What does it cost to align the spins of Au³⁷⁺?

Au³⁷⁺ (molybdenum-like gold) has 42 electrons and a fixed nucleus, with H = Σᵢ(−½∇ᵢ² − 79/rᵢ) + W (continuum, nonrelativistic, atomic units), where W sums 1/rᵢⱼ over 861 pairs. Bound the lowest energy E(S) at total spin S = 0, 3, 6, 9, 13, 16, 20 and 21, and compare it with the ground state's, E₀.

Bounds, including those on the percentage cost of full polarization, are rounded outwards (lower ones down, upper ones up). Gaps and percentages come from the printed numbers.

The Hartree–Fock determinant [Kr] 4d⁶ ⁵D gives E₀ ≤ −17064. A multiplet of spin S or more has a component with 21 + S electrons up and 21 − S down, which fill levels separately. Without W, shell n holds n² of each at −3120.5/n²:

S | up, by shell | down, by shell | Σ 1/(2n²) | E(S) ≥
0 | 1 + 4 + 9 + 7 | 1 + 4 + 9 + 7 | 55/16 | −21454
3 | 1 + 4 + 9 + 10 | 1 + 4 + 9 + 4 | 55/16 | −21454
6 | 1 + 4 + 9 + 13 | 1 + 4 + 9 + 1 | 55/16 | −21454
9 | 1 + 4 + 9 + 16 | 1 + 4 + 7 | 61/18 | −21151
13 | 1 + 4 + 9 + 16 + 4 | 1 + 4 + 3 | 487/150 | −20263
16 | 1 + 4 + 9 + 16 + 7 | 1 + 4 | 157/50 | −19597
20 | 1 + 4 + 9 + 16 + 11 | 1 | 68/25 | −16976
21 | 1 + 4 + 9 + 16 + 12 | 0 | 56/25 | −13980

This already excludes S ≥ 20 for the ground state. Smearing the 42 electrons to Gaussians of width s lowers their repulsion, and their difference from a screening charge (charges q shaped like exp(−r²/a²)) has a positive Coulomb energy. Dropping that square gives Onsager's inequality W ≥ Σᵢu(rᵢ) − D, with u(r) = maxₛ[Σq erf(r/√(a² + s²))/r − 1/(√(2π)s)] and D = ΣΣqq′/√(π(a² + a′²)). That leaves independent electrons, whose lowest levels we add up. In −½∇² − 79/r + u with no condition on the spin, (q, a) = (1.6, 0.018), (5.5, 0.051), (16.5, 0.13), (18.4, 0.34) gives D ≤ 4040.81 and, per electron, the lower bounds 1s² −2771.00, 2s² −516.93, 2p⁶ −500.96, 3s² −167.02, 3p⁶ −159.36, 3d¹⁰ −144.77, 4s² −74.53, 4p⁶ −71.09, 4d⁶ −64.80, so E₀ ≥ −13283.92 − 4040.81 ≥ −17325.

Refitting the screening for each S, and taking a determinant of that spin, brackets each excitation energy:

S | determinant | E(S) ≤ | E(S) ≥ | E(S) − E₀
0 | [Kr] 4d⁶ | −17064 | −17325 | 0 to 261
3 | [Kr] 4d⁵ 4f | −17057 | −17317 | 0 to 268
6 | [Ar] 3d¹⁰ 4s² 4p³ 4d⁵ 4f⁴ | −17017 | −17274 | 0 to 308
9 | [Ar] 3d⁸ 4s 4p³ 4d⁵ 4f⁷ | −16831 | −17079 | 0 to 494
13 | [Ne] 3s² 3p⁵ 3d⁵ 4s 4p³ 4d⁵ 4f⁷ 5s 5p³ | −16396 | −16622 | 442 to 929
16 | [Ne] 3s 3p³ 3d⁵ 4s 4p³ 4d⁵ 4f⁷ 5s 5p³ 5d³ | −16005 | −16211 | 853 to 1320
20 | 1s² 2s 2p³ 3s 3p³ 3d⁵ 4s 4p³ 4d⁵ 4f⁷ 5s 5p³ 5d⁵ 5f² | −14007 | −14161 | 2903 to 3318
21 | 1s 2s 2p³ 3s 3p³ 3d⁵ 4s 4p³ 4d⁵ 4f⁷ 5s 5p³ 5d⁵ 5f³ | −11201 | −11325 | 5739 to 6124

Here are the certificates for four of these rows. For S = 9, (q, a) = (1.8, 0.019), (5.9, 0.053), (15.3, 0.14), (19, 0.33) and D ≤ 3957.03 (the unrounded sum of self-energies near 68.0, 262, 667, 436 and cross terms near 213, 220, 117, 680, 378, 915). For S = 13, (q, a) = (2, 0.02), (7.3, 0.06), (15.2, 0.17), (17.2, 0.4) and D ≤ 3552.71 (the unrounded sum of self-energies near 79.8, 354, 542, 295 and cross terms near 260, 200, 96.9, 695, 350, 679). For S = 20, (q, a) = (2.2, 0.022), (5.5, 0.072), (16.4, 0.21), (17.7, 0.5) and D ≤ 2758.16 (the unrounded sum of self-energies near 87.8, 168, 511, 250 and cross terms near 181, 193, 87.8, 458, 217, 604). For S = 21, (q, a) = (1.8, 0.03), (6.1, 0.085), (16.2, 0.22), (17.8, 0.51) and D ≤ 2593.46 (the unrounded sum of self-energies near 43.1, 175, 476, 248 and cross terms near 137, 148, 70.8, 473, 237, 586). Lower bounds on the filled levels:

subshell | S = 9 | S = 13 | S = 20 | S = 21
1s | 1↑ 1↓ −2775.91 | 1↑ 1↓ −2795.12 | 1↑ 1↓ −2858.07 | 1↑ −2890.35
2s | 1↑ 1↓ −521.53 | 1↑ 1↓ −537.36 | 1↑ −577.82 | 1↑ −588.59
2p | 3↑ 3↓ −505.83 | 3↑ 3↓ −522.32 | 3↑ −567.08 | 3↑ −580.33
3s | 1↑ 1↓ −168.36 | 1↑ 1↓ −178.15 | 1↑ −197.65 | 1↑ −201.29
3p | 3↑ 3↓ −160.90 | 3↑ 2↓ −171.21 | 3↑ −192.28 | 3↑ −196.45
3d | 5↑ 3↓ −146.99 | 5↑ −158.55 | 5↑ −182.61 | 5↑ −186.90
4s | 1↑ −74.72 | 1↑ −79.16 | 1↑ −87.26 | 1↑ −88.56
4p | 3↑ −71.31 | 3↑ −75.89 | 3↑ −84.44 | 3↑ −85.89
4d | 5↑ −65.09 | 5↑ −69.97 | 5↑ −79.26 | 5↑ −80.71
4f | 7↑ −57.07 | 7↑ −62.42 | 7↑ −72.16 | 7↑ −73.44
5s | empty | 1↑ −43.89 | 1↑ −47.08 | 1↑ −47.53
5p | empty | 3↑ −42.28 | 3↑ −45.61 | 3↑ −46.12
5d | empty | empty | 5↑ −42.93 | 5↑ −43.42
5f | empty | empty | 2↑ −39.37 | 3↑ −39.75

So E(9) ≥ −13121.49 − 3957.03 ≥ −17079, E(13) ≥ −13068.33 − 3552.71 ≥ −16622, E(20) ≥ −11402.04 − 2758.16 ≥ −14161 and E(21) ≥ −8731.17 − 2593.46 ≥ −11325. As −16622 > −17064, every ground state of Au³⁷⁺ has S ≤ 12. S = 9 is not excluded: its determinant is 233 above the best one, but its gap is 248. Between neighbouring rows the bounds prove E(9) < E(13), E(13) < E(16), E(16) < E(20) and E(20) < E(21).

Each gap, split by evaluating the steps in the determinant, against its exchange energy X (uncertified):

S | gap | smearing loss | dropped square | the rest | X | gap/X
0 | 261 | 115 | 144 | 2 | 276 | 0.95
3 | 260 | 114 | 144 | 2 | 277 | 0.94
6 | 257 | 113 | 142 | 2 | 280 | 0.92
9 | 248 | 107 | 138 | 3 | 278 | 0.89
13 | 226 | 97 | 126 | 3 | 266 | 0.85
16 | 206 | 88 | 116 | 2 | 263 | 0.78
20 | 154 | 63 | 88 | 3 | 239 | 0.64
21 | 124 | 46 | 77 | 1 | 220 | 0.56

From S = 0 to 21 the antiparallel pairs, which no Fermi hole keeps apart, go from 441 to 0, and the smearing loss from 42% to 21% of X. Full polarization costs between 33.6% and 35.4% of the total binding energy.